Is there a complete gap above band 4 of a tetragonal lattice with space group P4₁2₁2?

An atom in the infinite continuum has H = −∇² + V with

V = −0.8 (sin x cos z + sin x sin z + sin y cos z − sin y sin z) − 0.8 [sin(x + y) cos z − sin(x − y) sin z].

The coordinates are the phases bᵢ·r of the cell's reciprocal basis, so ∇² = ∂x² + ∂y² + 0.75∂z², with energies in units of ħ²b₁²/2m. Reciprocal vectors G = (h, j, l) have integer entries, and |G|² = h² + j² + 0.75l². Bound Δ = min E₅(k) − max E₄(k), over the whole Brillouin zone of the primitive cell.

Bounds are rounded outwards (lower ones down, upper ones up), and squared distances are rounded up. Percentages and bounds on Δ come from the printed numbers, unless marked “before rounding” or “by slope”.

Term by term V ≥ −(0.8×4 + 0.8×2) = −4.8, and subdividing the cell proves V ≥ v = −2.08. Treated as separate oscillators (uncertified), the wells give Δ ≈ 0.97.

well at (in units of π) | per primitive cell | V | curvatures κ | quanta √(2κ) | lowest level
(1/3, 1/3, 0) | 4 | −2.08 | 0.472, 1.78, 2.08 | 0.972, 1.89, 2.04 | 0.37

Symmetry and time reversal leave 1/16 of the zone, a polyhedron with corners Γ = (0, 0, 0), Z = (0, 0, 1/2), X = (1/2, 0, 0), R = (1/2, 0, 1/2), M = (1/2, 1/2, 0) and A = (1/2, 1/2, 1/2), where |k|² ≤ 11/16. Plane waves up to a cutoff give upper bounds. On the rest H(k) ≥ d(G) = (|G| − |k|max)² − 2.08. If every d exceeds 1, subtracting Σ V|G⟩⟨G|V/(d − 1) over them (Schur) gives a lower matrix, whose levels below 1 are lower bounds at every k. Where a coarse search puts the edges, the two matrices give:

G² up to | waves | least d | E₄ at Γ | E₅ at Γ
3 | 29 | (√4 − 0.829)² − 2.08 ≈ −0.7 | ≤ 0.557, no lower bound | ≤ 0.694, no lower bound
5.75 | 81 | (√6.75 − 0.829)² − 2.08 ≈ 1.05 | [−0.032, 0.493] | [−0.032, 0.618]
9.75 | 147 | (√10 − 0.829)² − 2.08 ≈ 3.4 | [0.4756, 0.4781] | [0.6055, 0.6094]
14.75 | 277 | (√15.75 − 0.829)² − 2.08 ≈ 7.8 | [0.477305, 0.477367] | [0.608174, 0.608255]

With 277 waves, the symmetry points and corners show that Δ ≤ 0.609 − 0.477 = 0.132:

k | levels for V = 0 | lower bands, roughly | E₄ | E₅
Γ | 0, 3/4 (×2), 1 (×4) | −0.43, 0.04, 0.04 | [0.477, 0.478] | [0.608, 0.609]
Z | 3/16 (×2), 19/16 (×8) | −0.29, −0.29, 0.38 | [0.377, 0.378] | [0.704, 0.705]
X | 1/4 (×2), 1 (×4) | −0.24, −0.24, 0.23 | [0.227, 0.229] | [0.739, 0.740]
R | 7/16 (×4), 23/16 (×8) | −0.20, −0.20, 0.13 | [0.130, 0.131] | [0.855, 0.857]
M | 1/2 (×4), 5/4 (×8) | −0.05, −0.05, −0.05 | [−0.050, −0.049] | [0.889, 0.890]
A | 11/16 (×8) | −0.04, −0.04, −0.04 | [−0.038, −0.036] | [0.751, 0.752]

In between, use that H(k) − |k|² is affine in k. Cut the domain into eight cells and freeze the four lowest states of each centre. Their top Ritz value is at least E₄ and convex in k, so the corners prove E₄ ≤ 0.723:

corners (worst 6 cells) | top Ritz value there
Γ, Z, R, (1/4, 1/4, 1/4) | 0.723, 0.529, 0.347, 0.352
Γ, X, (1/4, 1/4, 0), (1/4, 1/4, 1/4) | 0.663, 0.382, 0.344, 0.347
Γ, X, (1/4, 0, 1/4), (1/4, 1/4, 1/4) | 0.658, 0.364, 0.385, 0.369
(1/4, 1/4, 1/4), Z, R, A | 0.320, 0.583, 0.260, 0.146
(1/4, 1/4, 1/4), X, M, A | 0.319, 0.436, 0.073, 0.126
(1/4, 1/4, 0), X, M, (1/4, 1/4, 1/4) | 0.325, 0.403, 0.086, 0.333

For E₅, cut the domain afresh, and in each cell add to the lower matrix a large multiple of the projector on the centre's four lowest states. That has rank four, so the least eigenvalue μ is still at most E₅. For any point c, μ − |k − c|² is concave in k, so its least value at the corners bounds the whole cell. With rounded entries this gives E₅ ≥ 0.477:

corners (worst 6 cells) | μ there | c | squared distance to c | least difference
(1/4, 1/4, 1/4), Z, R, A | 0.633, 0.602, 0.778, 0.602 | (0.25, 0.25, 0.5) | 0.047, 0.125, 0.125, 0.125 | 0.477
Γ, Z, R, (1/4, 1/4, 1/4) | 0.518, 0.638, 0.760, 0.618 | (0.11, 0, 0.11) | 0.022, 0.127, 0.267, 0.097 | 0.493
(1/4, 1/4, 1/4), X, R, A | 0.627, 0.639, 0.786, 0.589 | (0.5, 0.28, 0.28) | 0.065, 0.138, 0.115, 0.085 | 0.501
Γ, X, (1/4, 1/4, 0), (1/4, 1/4, 1/4) | 0.523, 0.673, 0.643, 0.646 | (0.1, 0, 0) | 0.010, 0.160, 0.085, 0.132 | 0.513
(1/4, 1/4, 1/4), X, M, A | 0.623, 0.637, 0.830, 0.615 | (0.5, 0.26, 0.26) | 0.063, 0.119, 0.109, 0.101 | 0.514
Γ, X, (1/4, 0, 1/4), (1/4, 1/4, 1/4) | 0.528, 0.669, 0.662, 0.630 | (0.11, 0.02, 0.02) | 0.013, 0.153, 0.060, 0.113 | 0.515

Conversely, E₄ ≥ 0.477305 at Γ and E₅ ≤ 0.608255 there too, so Δ ≤ 0.130950. The slack is the distance to that, as a share of its size. Now bisect the worst cell repeatedly, each half keeping its parent's bound if that is better. Here the corner values and distances aren't rounded. For comparison, the last column uses only that √(E + 2.08) has slope at most 1 in k, with at least as many cells.

cells | max E₄ ≤ | min E₅ ≥ | Δ ≥ | slack | time | Δ ≥, by slope
3 + 3 | 0.856 | 0.308 | −0.548 | 518% | 0.5 s | −2.549
8 + 8 | 0.723 | 0.477 | −0.246 | 288% | 1.6 s | −1.935
40 + 40 | 0.502 | 0.592 | 0.090 | 31% | 8.4 s | −0.973
200 + 200 | 0.47739 | 0.60757 | 0.13018 | 0.59% | 50 s | −0.404
200 + 800 | 0.47739 | 0.60816 | 0.13077 | 0.14% | 170 s | −0.145

So 0.13077 ≤ Δ ≤ 0.130950, and the gap is complete. Before rounding, the cutoff's uncertainty in the two levels behind the upper bound makes up 85% of this interval. Discarding the cells whose bounds rule them out puts the maximum within 0.047 of Γ, up to symmetry. The oscillator estimate is about 7.4 times the gap.

The same proof at other depths gives:

V scaled by | max E₄ | min E₅ | Δ
0.25 | [1.076, 1.077] | [0.736, 0.739] | [−0.341, −0.337]
0.5 | [0.908, 0.910] | [0.762, 0.766] | [−0.148, −0.142]
0.75 | [0.709, 0.711] | [0.743, 0.747] | [0.032, 0.038]
1 | [0.477305, 0.47739] | [0.60816, 0.608255] | [0.13077, 0.130950]

The gap opens between 0.5 and 0.75 times this depth.